A moment bootstrap for the Hubbard model with exchange on the checkerboard lattice at n = 5/4

Spin-½ electrons move on an infinite two-dimensional lattice with sites A and B in each cell. Each cell's bonds, with the far end's cell offset in brackets, are of two types:
  α (sides): A–B, A–B(1,0), B–A(0,1), A–B(1,−1), with t = 1, J = 0.5
  β (diagonals): A–A(1,0), B–B(0,1), with t = 0.5, J = 0.12
Each site has six bonds.

  H = Σ_bonds [−t T_ij + J S_i·S_j] + Σ_sites U d_i,

with T_ij = Σ_σ (c†_iσ c_jσ + h.c.), n_i = n_i↑ + n_i↓, d_i = n_i↑ n_i↓ and S_i the spin at i. Here U = 3. There are n = 5/4 electrons per site, or 5/2 per cell, and e is the ground-state energy per site. Which families of operators raise the lower bound on e most?

Bounds on e are rounded outwards (lower ones down, upper ones up). Gaps and percentages come from the rounded bounds.

For any operators O_a, the matrix ⟨O_a† O_b⟩ is positive semidefinite. The expectation values (moments) of a ground state averaged over the symmetries of H obey this. So the least energy of all symmetric moments that do, and that have the given density, is a lower bound, which a sum of squares certifies. Sites are named by position, so B10 is site B of cell (1,0). The equation of motion
  [c↑(A11), H] = −0.5 [c↑(A01) + c↑(A21)] − [c↑(B10) + c↑(B11) + c↑(B20) + c↑(B21)] + 3 n↓(A11) c↑(A11) + 0.06([S(A01) + S(A21)]·σ c(A11))↑ + 0.25([S(B10) + S(B11) + S(B20) + S(B21)]·σ c(A11))↑
suggests which O to try, with σ the Pauli matrices.

Positive density matrices on single bonds, kept throughout, give e ≥ −2.9026. At that optimum the amplitudes g = ⟨c†_i↑ c_j↑⟩ around a site have Σg² = 6 × 0.3684² ≈ 0.814, above Pauli's limit ⟨n↑⟩(1 − ⟨n↑⟩) = 0.625 × 0.375 ≈ 0.234. Operators are taken from windows: those of radius 0 to 3, counted in bonds, around the sites A01 B10 A11 hold 3, 13, 33 and 61 sites. Taking as O every c_i and c†_i in the largest window gives −1.2592. That optimum has Σg² = 4 × 0.1897² + 2 × 0.0090² ≈ 0.144. The site is empty, spin up, spin down or doubly occupied with probabilities 0.0258, 0.3492, 0.3492 and 0.2758, for which Cauchy–Schwarz allows 0.3492(√0.0258 + √0.2758)² ≈ 0.164. Adding b_iσ = (2n_i,−σ − 1)c_iσ gives −0.9804. With windows of radius 0, 1, 2 and 3 this bound is −1.4957, −1.0159, −0.9836 and −0.9804.

Upper bounds come from trial states. Uncorrelated sites, filled at random so as to minimize just the on-site terms, have energy 0.75. A Hartree–Fock state in a tripled cell (local spins up to 0.24, a net spin of 0.03 per site, densities that differ by up to 0.10 on equivalent sites) gives e ≤ −0.3786. Separate strips holding 7/9 of the bonds, in matrix-product states of bond dimension 120, give e ≤ −0.4172. A gap is the distance from a lower bound to −0.4172, relative to the energy 0.75 + 0.4172 = 1.1672 gained over the uncorrelated sites.

Each round now tries every remaining family and keeps the best. One-site operators fill the window of radius 1, and the others that of radius 0, which has 3 bonds. Here a pair i, j is a bond; a triple i, j, k is any three connected sites; ñ_i = n_i − 1. Adjoints and all spin components are included. The 4-site ρ is the density matrix of the sites A01 B10 A11 B11. A ground state also has ⟨[H, O]⟩ = 0, which is tried for number-conserving O of low degree whose equation needs no new moments. Each entry is the rise of the rounded lower bound, in percent of the distance 0.5632 from −0.9804 to the upper bound, and 0 stands for anything under 0.05.
family | new moments at first | round 1 | round 2 | round 3 | round 4 | round 5 | round 6
{n_i, n_i², S_i, c†_i c_j} | 80 | 27.6 | 0 | 0 | 0 | 0 | 0
{c_i c_i, c_i c_j} | 26 | 0 | 0 | 0 | 0 | 0 | 0
ñ_i c_j | 193 | 1.0 | 0.2 | 0.1 | 0 | 0.2 | 0.3
S_i c_j | 194 | 51.0 | kept | kept | kept | kept | kept
c†_i c_j c_j | 196 | 1.0 | 0.3 | 0.7 | 0.7 | kept | kept
S_i S_j | 2 | 7.9 | 0 | 0 | 0 | 0 | 0
{c†_i b_j, b†_i b_j} | 26 | 4.0 | 0 | 0 | 0 | 0 | 0
S_i b_j | 194 | 38.1 | 1.1 | 0.8 | 0.7 | 0.7 | kept
c†_i c_j c_k | 361 | 9.3 | 1.3 | 2.0 | kept | kept | kept
ñ_i ñ_j c_k | 197 | 0 | 0 | 0.3 | 0 | 0 | 0
c_i c_j c_k | 3 | 3.0 | 0 | 0 | 0 | 0 | 0
4-site ρ | 157 | 41.9 | 1.5 | kept | kept | kept | kept
⟨[H, O]⟩ = 0 | 0 | no equations | 0 | 0 | 0 | 0 | 0
Most of what 4-site ρ offered in round 1 is also supplied by S_i c_j. Most of what S_i b_j offered in round 1 is also supplied by S_i c_j.

In the ladder each row adds to those above it. The last columns are some uncertified means at one optimum. Sums and limits use their unrounded values.
added | moments | largest matrix | seconds for this solve alone | lower bound | gap | d_i | T_ij on α | S_i·S_j on α | T_ij on β | S_i·S_j on β | Σg² | its Cauchy–Schwarz limit
bonds only | 18 | 4 | <0.1 | −2.9026 | 213% | 0.347 | 1.474 | −0.230 | 1.474 | −0.230 | 0.814 | 0.225
c_i | 66 | 61 | 0.1 | −1.2592 | 72% | 0.276 | 0.759 | −0.524 | −0.036 | −0.524 | 0.144 | 0.164
b_i | 174 | 122 | 0.7 | −0.9804 | 48% | 0.278 | 0.659 | −0.391 | 0.123 | −0.366 | 0.110 | 0.167
S_i c_j | 368 | 128 | 1 | −0.6932 | 24% | 0.292 | 0.667 | −0.215 | 0.053 | 0.043 | 0.111 | 0.185
4-site ρ | 516 | 128 | 2 | −0.6850 | 23% | 0.294 | 0.669 | −0.204 | 0.055 | 0.008 | 0.112 | 0.187
c†_i c_j c_k | 858 | 134 | 3 | −0.6739 | 22% | 0.294 | 0.670 | −0.193 | 0.047 | −0.003 | 0.112 | 0.187
c†_i c_j c_j | 1043 | 140 | 3 | −0.6700 | 22% | 0.295 | 0.669 | −0.191 | 0.049 | −0.004 | 0.112 | 0.188
S_i b_j | 1223 | 146 | 4 | −0.6661 | 21% | 0.296 | 0.670 | −0.190 | 0.047 | 0.005 | 0.113 | 0.189
ñ_i c_j | 1408 | 152 | 5 | −0.6646 | 21% | 0.296 | 0.670 | −0.190 | 0.045 | 0.005 | 0.112 | 0.189
all the others at once | 1748 | 155 | 6 | −0.6629 | 21% | 0.297 | 0.674 | −0.183 | 0.048 | 0.007 | 0.114 | 0.190
A spin with six neighbours has Σ_j S_i·S_j ≥ −2. In the row 'b_i', a site holds a spin with probability 0.694, which allows −1.388, yet the sum is −2.295. The later rows respect this to 0.01.

From the bound −0.6646 after round 6, leaving out c_i costs 0.2628; b_i costs 0.0605; S_i c_j costs 0.0349; c†_i c_j c_k costs 0.0101; c†_i c_j c_j costs 0.0045; 4-site ρ costs 0.0045; S_i b_j costs 0.0045; ñ_i c_j costs 0.0015.

The gap 0.2457 of the best bound splits among the terms of H by the difference of their uncertified means:
term | coefficient per site | mean in the bound | in the best trial state | part of the gap
d_i | 3 | 0.2969 | 0.3184 | 0.065
T_ij on α bonds | −2 | 0.6737 | 0.6165 | 0.114
S_i·S_j on α bonds | 1 | −0.1831 | −0.0890 | 0.094
T_ij on β bonds | −0.5 | 0.0479 | 0.1026 | −0.027
S_i·S_j on β bonds | 0.12 | 0.0069 | 0.0075 | 0.00007

Result: −0.6629 ≤ e ≤ −0.4172, a gap of 21%. The best mean-field energy found, −0.3786, is too high by 0.0386 to 0.2843.